Two bosons in a tilted box with a barrier, in one dimension

Two bosons (ħ = m = 1) move in the continuum between hard walls at x = ±4, in the potential v(x) = 0.2x + 4χ[−0.25, 0.25], where χ is 1 on its interval and 0 elsewhere. They have the Gaussian repulsion w(r) = exp(−r²). E is the lowest level, and E′ the second level.

Bounds, including those on one-particle levels and Onsager's cost, are rounded outwards (lower ones down, upper ones up). Tabulated gaps come from the printed numbers.

The lowest one-particle levels are:
orbital | free wavenumber | energy to first order in v | certified at least
1 | (1/8)π | 0.077 + 0.498 | −0.123
2 | (1/4)π | 0.308 + 0.006 | 0.625
3 | (3/8)π | 0.694 + 0.486 | 0.795
4 | (1/2)π | 1.234 + 0.025 | 1.533
5 | (5/8)π | 1.928 + 0.462 | 2.203
Dropping w gives E ≥ −2 × 0.123 = −0.246.

Onsager: w is positive definite, so the two particles with countercharges 0.6 and 0.7 at −2.75 and −1.5 have energy ≥ 0, self-terms included. In place of their repulsion, v gains 0.6w(|x + 2.75|) + 0.7w(|x + 1.5|), at a cost of ½(2 + 0.6² + 0.7²)w(0) + 0.42w(1.25) ≤ 1.514. The new levels give E ≥ 2 × 0.588 − 1.514 = −0.338, worse than dropping w.

A preliminary trial state gives E ≤ 0.26. Bazley's inequality w ≥ P[P(w + c)⁻¹P]⁻¹P − c holds for any projection P and shift c > 0. If P keeps the orbital products with energy under the cutoff 0.26 + c, all others stay at or above 0.26, and a finite matrix gives the bound. For the orbitals (1,1) alone, ⟨w⟩ ≈ 0.556 would become 1/1.816 − 0.2 ≈ 0.351 at c = 0.2. The cutoff 0.46 keeps one state and gives 0.105. The best trial state's main configurations in the first eight orbitals have these uncertified weights.
orbitals | energy | in that matrix's lowest state | in the best trial state
(1,1) | −2 × 0.123 = −0.246 | 1.0000 | 0.9523
(1,2) | −0.123 + 0.625 = 0.502 | left out | 0.0197
(3,3) | 2 × 0.795 = 1.590 | left out | 0.0122
(1,5) | −0.123 + 2.203 = 2.080 | left out | 0.0057
(2,3) | 0.625 + 0.795 = 1.420 | left out | 0.0056
(1,4) | −0.123 + 1.533 = 1.410 | left out | 0.0013
(2,2) | 2 × 0.625 = 1.250 | left out | 0.0008
all others | – | under 0.0005 | 0.0024

Rayleigh–Ritz gives upper bounds, and gaps are relative to w's effect, 0.496.
c | cutoff | states | lower | upper | gap | time
0.2 | 0.46 | 1 | 0.10 | 0.32 | 44% | 60 ms
1 | 1.26 | 4 | 0.224 | 0.301 | 16% | 60 ms
3 | 3.26 | 14 | 0.2485 | 0.2541 | 1.1% | 60 ms
10 | 10.26 | 48 | 0.250274 | 0.250340 | 0.013% | 60 ms
30 | 30.26 | 147 | 0.250278 | 0.250324 | 0.0093% | 80 ms
At the fixed cutoff 10.26, c = 0.5 gives 0.250018, c = 5 gives 0.250255, c = 10 gives 0.250274 and c = 11 gives only the omitted states' 10.26 − 11 = −0.74. Altogether 0.250278 ≤ E ≤ 0.250324. Even without w, the enclosures of the orbital energies would leave a gap of 2.1×10⁻⁵.

The same method encloses the other states.
state | bound without w | main orbitals and weight | lower | upper | minus E
second level | 0.502 | (1,2), 88% | 0.534654 | 0.534700 | [0.284330, 0.284422]
third level | 0.672 | (1,3), 77% | 1.20561 | 1.20575 | [0.955286, 0.955472]

Other repulsions give:
w | E | E′ − E
0.1 exp(−r²) | [−0.19012, −0.19009] | [0.70056, 0.70068]
0.25 exp(−r²) | [−0.10961, −0.10957] | [0.62695, 0.62707]
0.5 exp(−r²) | [0.01868, 0.01872] | [0.50553, 0.50564]
1.5 exp(−r²) | [0.43530, 0.43538] | [0.12154, 0.12166]